A donor in a parabolic wire

The confinement has ω_x = 1 and ω_y = 2. In effective atomic units and without spin, H = ½p² + ½x² + 2y² − 1/r. Enclose E, the lowest level with odd parity under x → −x, even parity under y → −y and even parity under z → −z, in the 3D continuum.

Bounds, including intermediate ones, are rounded outwards (lower ones down, upper ones up). Gaps and percentages come from the printed numbers.

Expanded, H = H₀ − 1/r with H₀ = ½p² + ½x² + 2y². Its normal modes have Ω = 1 along x, with one quantum of 1 for the odd parity; Ω = 2 along y, and motion along z is free. So its spectrum in the sector starts at E₀ = 2.5.

Dropping the harmonic terms leaves the Coulomb level n = 2, so E ≥ −1/8. Giving 0.145p² to the attraction puts its level n = 2 at −0.125/0.29. Then H₀ − 0.145p² starts at 2.5·√0.71 ≥ 2.1065. Together, E ≥ 1.6754. From above, the trial function r e^(−λr) with nℓ, abs(m) = 2p, 1 has ⟨H⟩ = 0.5λ² − 0.5λ + 5.25/λ², and λ = 1.9 gives E ≤ 2.3093.

To prove E ≥ ε, show that H − ε has no negative eigenvalue. For a share t of the kinetic energy, write H − ε = [t(p² + λ²)/2 − 1/r] + W. The bracket is diagonal in the Sturmians, which are Coulomb functions with the common exponent λ and ⟨1/r⟩ = 1. Its entries are tλn − 1, with n = radial nodes + ℓ + 1, so only the first few are negative. If W ≥ 0, then W ≥ WP(PWP)⁻¹PW for any projector P (Aronszajn), and with P on a few Sturmians that leaves a finite matrix. For one function φ, with w = ⟨s, Wφ⟩ on each Sturmian s, the determinant changes sign, so that one negative eigenvalue is lifted, if ⟨φ, Wφ⟩ + Σw²/(tλn − 1) < 0. Sturmians left out of a table have w = 0.

Take t = 0.2, λ = 2.2 and ε = 1.75. Then H₀ − 0.1p² starts at 2.5·√0.8 ≥ 2.2360. That is at least ε + tλ²/2 = 2.234, so W ≥ 0. For the single Sturmian φ with nℓ, abs(m) = 2p, 1,
  Wφ = [3.52/r − 4.17 + ½x² + 2y²]φ.
The table has each operator's element between s and φ at λ = 1. By scaling, w is their sum with the weights −4.17/2.2 ≈ −1.8955, 0.5/2.2³ ≈ 0.046957 and 2/2.2³ ≈ 0.18783, plus 3.52 for s = φ.
s (nℓ, abs(m)) | overlap | x² | y² | w | tλn − 1 | w²/(tλn − 1)
2p, 1 | 2 | 9 | 3 | 0.7151 | −0.12 | −4.261
3p, 1 | −1 | −27/2 | −9/2 | 0.4163 | 0.32 | 0.5416
4p, 1 | 0 | 27√10/10 | 9√10/10 | 0.9355 | 0.76 | 1.152
4f, 3 | 0 | 6 | −6 | −0.8452 | 0.76 | 0.9400
4f, 1 | 0 | −6√15/5 | −2√15/5 | −0.5092 | 0.76 | 0.3412
5p, 1 | 0 | −9√5/10 | −3√5/10 | −0.2205 | 1.2 | 0.04052
5f, 3 | 0 | −3√2/2 | 3√2/2 | 0.2988 | 1.2 | 0.07440
5f, 1 | 0 | 3√30/10 | √30/10 | 0.1800 | 1.2 | 0.02700
The last column and ⟨φ, Wφ⟩ = 0.7151 add up to −0.43 < 0. That lifts the bracket's only negative entry, so E ≥ 1.75.

Now P takes all Sturmians with n ≤ N. The upper bound is Rayleigh–Ritz's in the same shells, with its own λ, and both are checked in interval arithmetic.
N | functions | λ | t | lower | upper | gap/binding | seconds, given λ
2 | 1 | 2.3 | 0.186 | 1.75 | 2.31 | 0.88 | 0.02
3 | 2 | 3 | 0.126 | 1.765 | 2.15 | 0.60 | 0.02
4 | 5 | 2.5 | 0.156 | 1.806 | 1.944 | 0.22 | 0.02
6 | 14 | 3 | 0.114 | 1.836 | 1.881 | 0.071 | 0.02
8 | 30 | 3 | 0.111 | 1.8534 | 1.8666 | 0.021 | 0.02
11 | 70 | 3 | 0.11 | 1.8604 | 1.8633 | 0.0045 | 0.03
15 | 168 | 3 | 0.11 | 1.86195 | 1.86233 | 6.0e-4 | 0.08
21 | 440 | 4 | 0.068 | 1.862211 | 1.862232 | 3.3e-5 | 0.5
The binding energy obeys 0.637768 ≤ E₀ − E ≤ 0.637789, and relative gaps use its lower end. The earlier lower bounds fall short of the best upper one by 312% (free atom), 29% (shared kinetic energy) and 18% (one-function projection). For a host like CdTe (mass 0.1, permittivity 10) the energy unit is 27.2 meV, so this level lies about 17.3 meV below E₀.

Keeping only the lowest angular momenta, at N = 15 and the same λ, with t searched afresh:
max ℓ | its weight in ψ at N = 21 (uncertified) | lower | upper
1 | 0.8658 | 1.781 | 2.11
3 | 0.1130 | 1.828 | 1.908
5 | 0.0172 | 1.851 | 1.874
7 | 0.0031 | 1.8582 | 1.8655
9 | 6.5e-4 | 1.8608 | 1.86319

The best Ritz function's moments (uncertified), with the first trial's in brackets, are ⟨1/r⟩ ≈ 0.775 (0.950), ⟨x²⟩ ≈ 1.30 (1.25), ⟨y²⟩ ≈ 0.237 (0.416) and ⟨z²⟩ ≈ 1.20 (0.416).

Varying a factor on the confining frequencies:
factor | E₀ | binding at least | at most
0.3 | 0.75 | 0.39917 | 0.39918
0.7 | 1.75 | 0.55454 | 0.55456
1 | 2.5 | 0.63776 | 0.63779
1.4 | 3.5 | 0.72769 | 0.72785

The sector's lowest level of H + gy² is concave in g, and its slope is the mean ⟨y²⟩. So the chords between lower bounds at ±g and E ≤ 1.862232 enclose that mean.
g | lower at g | lower at −g | mean ≥ | ≤
0.1 | 1.885684 | 1.838184 | 0.2345 | 0.2405
0.01 | 1.864582 | 1.859833 | 0.2350 | 0.2399
0.002 | 1.862685 | 1.861737 | 0.226 | 0.248